A quadrilateral in the magnetic field B = 1.2

The vertices are (0, 0), (4, 1), (6, 5) and (1, 5). Bound the lowest eigenvalue λ₁ of the continuum (−i∇ − A)², with curl A = B and hard walls.

Bounds, including that on |A|, are rounded outwards (lower ones down, upper ones up). Percentages come from the printed bounds.

The flux is 1.2×19.5/2π = 3.72 quanta. Take A = B(0.1x − 0.6y + 1.5, 0.4x − 0.1y − 0.6).

corner | A/B | squared
(0, 0) | (1.5, −0.6) | 2.61
(4, 1) | (1.3, 0.9) | 2.5
(6, 5) | (−0.9, 1.3) | 2.5
(1, 5) | (−1.4, −0.7) | 2.45

So |A| ≤ 1.62B, and by the triangle inequality no √λₙ moves faster than 1.62 per unit of B. If the bound so carried for level n exceeds Ritz value n − 1, Lehmann–Goerisch restores tight lower bounds below n. Each step thus spends at least one level. At B = 0, where Lehmann–Goerisch starts the chain from Liu's bound on a higher level, 1.0845 ≤ λ₁ ≤ 1.0846. Each row carries one bound to the next field, checks it against the Ritz value below it, and encloses λ₁ there.

at the old B | new B | carried bound | Ritz | λ₁
λ₂₉ ≥ 22.45 | 0.01 | (√22.45 − 0.0162)² ≥ 22.29 | λ₂₈ ≤ 21.71 | 1.084 to 1.085
λ₂₈ ≥ 21.31 | 0.02 | (√21.31 − 0.0162)² ≥ 21.16 | λ₂₇ ≤ 20.84 | 1.084 to 1.085
λ₂₅ ≥ 19.98 | 0.03 | (√19.98 − 0.0162)² ≥ 19.83 | λ₂₄ ≤ 19.21 | 1.084 to 1.085
λ₂₃ ≥ 18.56 | 0.1 | (√18.56 − 0.1134)² ≥ 17.59 | λ₂₂ ≤ 17.26 | 1.087 to 1.088
λ₂₀ ≥ 16.64 | 0.18 | (√16.64 − 0.1296)² ≥ 15.59 | λ₁₉ ≤ 15.46 | 1.093 to 1.094
λ₁₉ ≥ 15.30 | 0.22 | (√15.30 − 0.0648)² ≥ 14.79 | λ₁₈ ≤ 14.60 | 1.098 to 1.099
λ₁₈ ≥ 14.49 | 0.27 | (√14.49 − 0.081)² ≥ 13.87 | λ₁₇ ≤ 13.76 | 1.105 to 1.106
λ₁₆ ≥ 13.39 | 0.29 | (√13.39 − 0.0324)² ≥ 13.15 | λ₁₅ ≤ 13.06 | 1.108 to 1.109
λ₁₅ ≥ 12.96 | 0.38 | (√12.96 − 0.1458)² ≥ 11.93 | λ₁₄ ≤ 11.86 | 1.126 to 1.127
λ₁₄ ≥ 11.76 | 0.49 | (√11.76 − 0.1782)² ≥ 10.56 | λ₁₃ ≤ 10.50 | 1.153 to 1.154
λ₁₂ ≥ 10.28 | 0.52 | (√10.28 − 0.0486)² ≥ 9.970 | λ₁₁ ≤ 9.833 | 1.162 to 1.163
λ₁₁ ≥ 9.810 | 0.59 | (√9.810 − 0.1134)² ≥ 9.112 | λ₁₀ ≤ 9.046 | 1.184 to 1.185
λ₁₀ ≥ 9.014 | 0.72 | (√9.014 − 0.2106)² ≥ 7.793 | λ₉ ≤ 7.676 | 1.232 to 1.233
λ₉ ≥ 7.664 | 0.77 | (√7.664 − 0.081)² ≥ 7.222 | λ₈ ≤ 7.145 | 1.252 to 1.253
λ₈ ≥ 7.137 | 0.81 | (√7.137 − 0.0648)² ≥ 6.794 | λ₇ ≤ 6.727 | 1.270 to 1.271
λ₇ ≥ 6.719 | 0.95 | (√6.719 − 0.2268)² ≥ 5.594 | λ₆ ≤ 5.538 | 1.337 to 1.338
λ₆ ≥ 5.530 | 1.04 | (√5.530 − 0.1458)² ≥ 4.865 | λ₅ ≤ 4.788 | 1.385 to 1.386
λ₅ ≥ 4.786 | 1.13 | (√4.786 − 0.1458)² ≥ 4.169 | λ₄ ≤ 4.109 | 1.437 to 1.438
λ₄ ≥ 4.105 | 1.2 | (√4.105 − 0.1134)² ≥ 3.658 | λ₃ ≤ 3.072 | 1.47963 to 1.47964

After 19 steps with 561 quintic functions (7.1 s), 1.47963 ≤ λ₁ ≤ 1.47964, a width of 0.0025% of the magnetic shift, which is about 1.47964 − 1.0845 = 0.39514. Also 2.116 ≤ λ₂ ≤ 2.117 and 3.071 ≤ λ₃ ≤ 3.072. The Landau bound λ₁ ≥ B reaches 81% of λ₁, and the diamagnetic bound, which is the field-free 1.0845, reaches 73%. Uncertified, the field-free state has the position covariance C ≈ [0.631, 0.139; 0.139, 0.626], so its shift B² det C/tr C ≈ 0.430 in the best linear gauge is 1.09 times the true one.